Two-sided Dirac bounds for a quark with scalar confinement

In the continuum in three dimensions (ħ = c = 1, unit mass), the radial Dirac equations are G′ + κG/r = (1 + S + E − V)F and F′ − κF/r = (1 + S − E + V)G, with V = −0.6e^(−r)/r and S = 0.4r^(3/2). The less singular solution is taken at r = 0. Bound the lowest level above −1 for κ = −3, κ = 2 and κ = −4. Errors are relative to E.

Bounds are rounded outwards (lower ones down, upper ones up). Errors come from the printed numbers.

Eliminating F shows that Q = ∫[(G′ + κG/r)²/(1 + S + E − V) + (1 + S − E + V)G²] dr vanishes on an eigenfunction. Its denominator is positive for E > −1, as V ≤ S. Completing the square with any guess y(r) for −F/G gives Q ≥ ∫(1 + y²)(L − E)G² dr, where L = V + ((1 + S)(1 − y²) + y′ − 2κy/r)/(1 + y²). So E ≥ inf L. Since Q falls as E rises, any G with Q < 0 at a trial energy puts a level below it (Talman's minimax). Averages are taken in G². From a simple start, and with coefficients from convex optimization, each step adds the term that does best and can be rounded and proved in interval arithmetic, with near ties going to the shorter formula. A few of the others, picked by rank, are compared with it, using unrounded and uncertified optima. The tables give L at a few radii, the lower bound's error, and the time to round and prove it. Errors are measured from the middle of a validated node count's interval.

Take κ = −3.
1. With y = 0.4, L = V + (0.84(1 + S) + 2.4/r)/1.16 ≥ 2.51, tightest at r ≈ 1.8.
2. Adding r/√(25 + r²) removes 96% of the error. That gain would be 94% as large with r/(25 + r²) and 31% with r/(0.04 + r²). With y = 0.12 + 0.786r/√(25 + r²), y′ + 6y/r = 0.72/r + 0.786(175 + 6r²)/(25 + r²)^(3/2) and L ≥ 2.6337, tightest at r ≈ 1.6 and 4.6.
3. Adding r e^(−2r) removes 97% of the error. That gain would be 92% as large with r/(25 + r²) and 24% with 1/(0.5 + r). With y = 0.1318 + 0.7655r/√(25 + r²) − 0.10617r e^(−2r), y′ + 6y/r = 0.7908/r + 0.7655(175 + 6r²)/(25 + r²)^(3/2) + 0.10617(2r − 7)e^(−2r) and L ≥ 2.6384, tightest at r ≈ 1.1 and 1.9.
A node count gives 2.638557 < E < 2.638558.
step | L(0.8) | L(1.3) | L(1.8) | L(2.3) | L(3) | error | time
1 | 3.18 | 2.62 | 2.52 | 2.61 | 2.91 | 4.9% | 20 ms
2 | 2.6756 | 2.6365 | 2.6347 | 2.6391 | 2.6409 | 0.18% | 0.1 s
3 | 2.63982 | 2.63848 | 2.63840 | 2.63847 | 2.63845 | 0.0060% | 0.3 s
G = r³ e^(−1.9r) has ⟨V + S⟩ ≈ 0.95901 and ⟨1.9²/(3.711 + S − V)⟩ ≈ 0.75112, whose sum is below 1.711, so E ≤ 2.711 (2.7%). G = r³ e^(−6.39√(r² + 36)) has ⟨V + S⟩ ≈ 0.9140764 and ⟨(6.39r/√(36 + r²))²/(3.6391 + S − V)⟩ ≈ 0.7250198, whose sum is below 1.6391, so E ≤ 2.6391 (0.021%). The Schrödinger equation gives about 3.468, rest mass included, which these bounds exclude even without the node count.

Take κ = 2.
1. With y = −0.4, L = V + (0.84(1 + S) + 1.6/r)/1.16 ≥ 2.08, tightest at r ≈ 1.4.
2. Adding r/(0.5 + r) removes 99% of the error. That gain would be 97% as large with e^(−r). With y = −4.55 + 5.55r/(0.5 + r), y′ − 4y/r = 18.2/r − 11.1(3 + 8r)/(1 + 2r)² and L ≥ 2.6931, tightest at r ≈ 1.7.
3. Adding r/(25 + r²) removes 38% of the error. That gain would be 96% as large with r e^(−0.2r). With y = −4.44 + 5.34r/(0.5 + r) + 0.923r/(25 + r²), y′ − 4y/r = 17.76/r − 10.68(3 + 8r)/(1 + 2r)² − 4.615(15 + r²)/(25 + r²)² and L ≥ 2.6966, tightest at r ≈ 1.1 and 2.0.
A node count gives 2.70236 < E < 2.70237.
step | L(0.6) | L(1.1) | L(1.7) | L(2.3) | L(3) | error | time
1 | 2.61 | 2.13 | 2.11 | 2.31 | 2.68 | 23% | 20 ms
2 | 2.7299 | 2.6949 | 2.6932 | 2.7071 | 2.7676 | 0.34% | 0.1 s
3 | 2.7504 | 2.6967 | 2.6977 | 2.6994 | 2.7298 | 0.21% | 0.3 s
G = r³ e^(−2r) has ⟨V + S⟩ ≈ 0.86975 and ⟨(5/r − 2)²/(3.756 + S − V)⟩ ≈ 0.88601, whose sum is below 1.756, so E ≤ 2.756 (2.0%). G = r³ e^(−5.52√(r² + 25)) has ⟨V + S⟩ ≈ 0.901835 and ⟨(5/r − 5.52r/√(25 + r²))²/(3.7046 + S − V)⟩ ≈ 0.802743, whose sum is below 1.7046, so E ≤ 2.7046 (0.083%).

Take κ = −4.
1. With y = 0.4, L = V + (0.84(1 + S) + 3.2/r)/1.16 ≥ 2.88, tightest at r ≈ 2.0.
2. Adding r/√(25 + r²) removes 98% of the error. That gain would be 99% as large with r e^(−0.1r). With y = 0.092 + 0.7864r/√(25 + r²), y′ + 8y/r = 0.736/r + 0.7864(225 + 8r²)/(25 + r²)^(3/2) and L ≥ 2.9909, tightest at r ≈ 1.8 and 3.7.
3. Adding r e^(−2r) removes 94% of the error. That gain would be 97% as large with r/(0.25 + r²). With y = 0.1007 + 0.7695r/√(25 + r²) − 0.0803r e^(−2r), y′ + 8y/r = 0.8056/r + 0.7695(225 + 8r²)/(25 + r²)^(3/2) + 0.0803(2r − 9)e^(−2r) and L ≥ 2.99274, tightest at r ≈ 1.5 and 2.5.
A node count gives 2.992851 < E < 2.992852.
step | L(1) | L(1.6) | L(2.1) | L(2.6) | L(3) | error | time
1 | 3.55 | 2.96 | 2.88 | 2.98 | 3.14 | 3.8% | 20 ms
2 | 3.0162 | 2.9916 | 2.9916 | 2.9927 | 2.9924 | 0.065% | 0.1 s
3 | 2.99375 | 2.99276 | 2.99277 | 2.99275 | 2.99304 | 0.0037% | 0.3 s
G = r⁴ e^(−2.2r) has ⟨V + S⟩ ≈ 1.15402 and ⟨2.2²/(4.068 + S − V)⟩ ≈ 0.91372, whose sum is below 2.068, so E ≤ 3.068 (2.5%). G = r⁴ e^(−0.499r²) has ⟨V + S⟩ ≈ 1.1628419 and ⟨(0.998r)²/(3.993 + S − V)⟩ ≈ 0.8301513, whose sum is below 1.993, so E ≤ 2.993 (0.0050%).

Without the node counts, the best bounds above put E(2) − E(−3) between 0.0575 and 0.0662, which fixes the sign of this spin–orbit splitting, and E(−4) − E(2) between 0.2881 and 0.2964.